An electron in a layer with a Coulomb-like wall potential and an electric field: hypervirial bounds

In effective atomic units, H = −½ d²/dz² − 0.5/z − 5z acts in the 1D continuum region 0 < z < 1, with ψ = 0 on both walls. The electric force is 5, towards the right wall. Use moments of the density to locate E, the lowest level, and its force on the wall at z = R = 1, meaning −∂E/∂R at fixed potential.

Bounds, including intermediate ones, are rounded outwards (lower ones down, upper ones up), and the e at which the search starts is rounded down. Gaps come from the printed numbers.

With z = x and e = 2E, u = ψ obeys −u″ + Qu = eu, where Q = −1/x − 10x. Let ∫u² dx = 1 and w = u′(1)². For g(0) = 0, the commutator with g∂ + ∂g gives ⟨Dg⟩ = g(1)w, where Dg = ½g‴ + 2(e − Q)g′ − Q′g. So
  g = x: w = 2e + ⟨1/x⟩ + 30⟨x⟩
  g = x²: w = 4e⟨x⟩ + 3 + 50⟨x²⟩
  g = x³: w = 6e⟨x²⟩ + 3 + 5⟨x⟩ + 70⟨x³⟩
  g = x⁴: w = 8e⟨x³⟩ + 12⟨x⟩ + 7⟨x²⟩ + 90⟨x⁴⟩
  g = x⁵: w = 10e⟨x⁴⟩ + 30⟨x²⟩ + 9⟨x³⟩ + 110⟨x⁵⟩
  g = x⁶: w = 12e⟨x⁵⟩ + 60⟨x³⟩ + 11⟨x⁴⟩ + 130⟨x⁶⟩
  g = x⁷: w = 14e⟨x⁶⟩ + 105⟨x⁴⟩ + 13⟨x⁵⟩ + 150⟨x⁷⟩
If Dg > 0 inside and g(1) ≤ 0, the two sides have opposite signs, so no level has that e. Dg is linear in e, so checking two energies excludes all between. The windows below are placed knowing the levels, from local-energy bounds.

The term −5z is at least −5. Removing the wall at z = 1 lowers every level, to the Coulomb level n = 1, so E ≥ −0.5²/(2·1²) − 5 = −5.125. The search therefore starts at e = −11.

g = −x² + x³ has g(1) = 0 and
  x·Dg = e(−4x² + 6x³) + 5x² − 50x³ + 70x⁴.
At e = −11 that is 49x² − 116x³ + 70x⁴, which stays above 0.94x² on 0 < x < 1, coming closest near x = 0.83.
At e = −3 that is 17x² − 68x³ + 70x⁴, which stays above 0.48x² on 0 < x < 1, coming closest near x = 0.49.
This excludes −11 ≤ e ≤ −3.

g = 2x − 3x² − 2x³ + 3x⁴ has g(1) = 0 and
  x·Dg = e(4x − 12x² − 12x³ + 24x⁴) + 2 − 15x + 86x² − 129x³ − 140x⁴ + 270x⁵.
At e = −3 that is 2 − 27x + 122x² − 93x³ − 212x⁴ + 270x⁵, which stays above 0.28 on 0 < x < 1, coming closest near x = 0.14.
At e = −1 that is 2 − 19x + 98x² − 117x³ − 164x⁴ + 270x⁵, which stays above 0.27 on 0 < x < 1, coming closest near x = 0.57.
This excludes −3 ≤ e ≤ −1.

g = 2x − 3x² − 3x³ + 9x⁵ − 5x⁶ has g(1) = 0 and
  x·Dg = e(4x − 12x² − 18x³ + 90x⁵ − 60x⁶) + 2 − 18x + 45x² + 120x³ − 429x⁴ − 55x⁵ + 990x⁶ − 650x⁷.
At e = −1 that is 2 − 22x + 57x² + 138x³ − 429x⁴ − 145x⁵ + 1050x⁶ − 650x⁷, which stays above 0.22 on 0 < x < 1, coming closest near x = 0.16.
At e = 0.5 that is 2 − 16x + 39x² + 111x³ − 429x⁴ − 10x⁵ + 960x⁶ − 650x⁷, which stays above 0.37 on 0 < x < 1, coming closest near x = 0.54.
This excludes −1 ≤ e ≤ 0.5.

g = x − 14x² + 19x³ + 70x⁴ − 187x⁵ + 152x⁶ − 41x⁷ has g(1) = 0 and
  x·Dg = e(2x − 56x² + 114x³ + 560x⁴ − 1870x⁵ + 1824x⁶ − 574x⁷) + 1 + 15x + 965x² − 5820x³ + 8767x⁴ + 3667x⁵ − 21103x⁶ + 19760x⁷ − 6150x⁸.
At e = 10 that is 1 + 35x + 405x² − 4680x³ + 14367x⁴ − 15033x⁵ − 2863x⁶ + 14020x⁷ − 6150x⁸, which stays above 0.9 on 0 < x < 1, coming closest near x = 0.
At e = 15 that is 1 + 45x + 125x² − 4110x³ + 17167x⁴ − 24383x⁵ + 6257x⁶ + 11150x⁷ − 6150x⁸, which stays above 0.9 on 0 < x < 1, coming closest near x = 0.
This excludes 10 ≤ e ≤ 15.

Local-energy bounds show that the lowest level is the only one between e = 0.5 and 10, with the next Δ ≈ 29.0 higher. For each degree of g, linear programs extend chains of excluded windows inwards from those two values until the steps become small, each aimed part of the way to the known level and checked exactly. On what is left, any g with g(1) = 1 puts w between the extremes of Dg.
degree | new windows | e ≥ | e ≤ | gap/Δ | w ≥ | w ≤ | seconds
4 | 0 | 0.5 | 10.0 | 0.33 | 18 | 45 | 0.07
6 | 6 | 1.3 | 4.8 | 0.12 | 20.4 | 30.1 | 0.1
8 | 13 | 2.36 | 3.22 | 0.030 | 22.3 | 25.5 | 0.4
10 | 11 | 2.37 | 2.86 | 0.017 | 22.3 | 24.1 | 0.4
12 | 11 | 2.39 | 2.71 | 0.011 | 22.4 | 23.6 | 0.5
14 | 3 | 2.39 | 2.70 | 0.011 | 22.4 | 23.5 | 0.4
16 | 4 | 2.40 | 2.69 | 0.010 | 22.43 | 23.42 | 0.4
The best of these give 1.20 ≤ E ≤ 1.35, and the force w/(2R³) = w/2 lies between 11.21 and 11.71.

The eigenfunction has e ≈ 2.41, ⟨1/x⟩ ≈ 2.404, ⟨x⟩ ≈ 0.5079 and ⟨x²⟩ ≈ 0.2913 (uncertified), so the first relation reads w ≈ 4.82 + 2.40 + 15.24 ≈ 22.5.